Saturation field of competing exchange on a bond-depleted triangular lattice, J = (0.5, −1, 0.8, 0.4)

Spins 1/2 sit on an infinite triangular lattice with 2/9 of its bonds removed. Its 2D cell has three sites (A1, A2, B), and A1(1,0) is A1 shifted by (1,0) cells. Each cell's seven bonds form four symmetry classes:
class 1, J₁ = 0.5: A1–A1(1,0), A2–A2(1,0) (making chains)
class 2, J₂ = −1: A1–A2(0,−1) (making dimers)
class 3, J₃ = 0.8: A1–B(−1,0), A2–B(1,0) (making three-site paths)
class 4, J₄ = 0.4: A1–B, A2–B (making three-site paths)
H = Σ J Sᵢ·Sⱼ − h Σ Sᶻᵢ counts each bond once, with ħ = 1. Bound h*, the least h at which the fully polarized state is a ground state.

Bounds are rounded outwards (lower ones down, upper ones up), and a tiny safety margin can shift even round values. Gaps come from the printed bounds.

Let p₁, p₂, p₃, p₄ average the singlet projector Π = 1/4 − S·S by class, and n average ν = 1/2 − Sᶻ. A cell's energy exceeds the polarized state's by −p₁ + p₂ − 1.6 p₃ − 0.8 p₄ + 3hn. Since 0 ≤ Πᵢⱼ ≤ νᵢ + νⱼ, and the antiferromagnetic couplings sum to 2.2 at A1 and 2.4 at B, h* ≤ 2.4.

Give a magnon, or one flipped spin, the amplitudes u = −1, −1, 2 on A1, A2, B in every cell. A bond's Π is then (Δu)²/2, and by class Σ(Δu)² is 0, 0, 2 × 3² = 18 and 2 × 3² = 18. So h* ≥ (0.8 × 18 + 0.4 × 18)/(2 × 6) = 9/5 = 1.8.

A search for compact bound states of two, three or four magnons found none that beats one magnon.

Spread the coefficients of −p₁ + p₂ − 1.6 p₃ − 0.8 p₄ + 3hn over a cluster to make an operator W, perhaps with added terms whose weights cancel over equivalent places. If W ≥ 0, then summing its symmetry copies shows that no state lies below the polarized one, so h* ≤ h. Here is one of 12 clusters tried with tuned weights, the best trade-off of bound and simplicity in its size range:
I, a class-2 bond with four of its eight neighbours: A1, A2(0,−1), A1(−1,0), A2(1,−1), B(−1,0), B(1,−1)
The table has the best h at which a search by Newton's method certified each, to 0.001, with the number of free weights in brackets.
cluster | sites | equal weights | tuned weights | added pair terms | added three-site terms | gap relative to 1.800 | seconds
I | 6 | 2.061 | 1.801 (1) | none free | none free | 0.056% | 0.8

At h = 1.81, number the sites of I from 1 to 6 and share out these weights evenly:
Π, class 1, total −1: −1 over 1–3, 2–4
Π, class 2, total 1: 1 over 1–2
Π, class 3, total −1.6: −1.6 over 1–5, 2–6
Π, class 4, total −0.8: −0.8 over 3–5, 4–6
ν, A sites, total 3.62: 2.42 over 1, 2; 1.2 over 3, 4
ν, B sites, total 1.81: 1.81 over 5, 6
With 1 to 6 flipped spins, W's lowest levels are 0.0047, 0.024, 0.63, 1.3, 3.3, 5.4. Interval Cholesky factorization proves W ≥ 0.0047 outside the polarized state, where it vanishes, so h* ≤ 1.81. The table's 1.801 comes from a separate certificate at that h, with the weights tuned to seven decimals.

The best upper bound is the table's entry for I with tuned weights, whose certificate isn't printed. So 1.800 ≤ h* ≤ 1.801. The two sides are only 0.001 apart.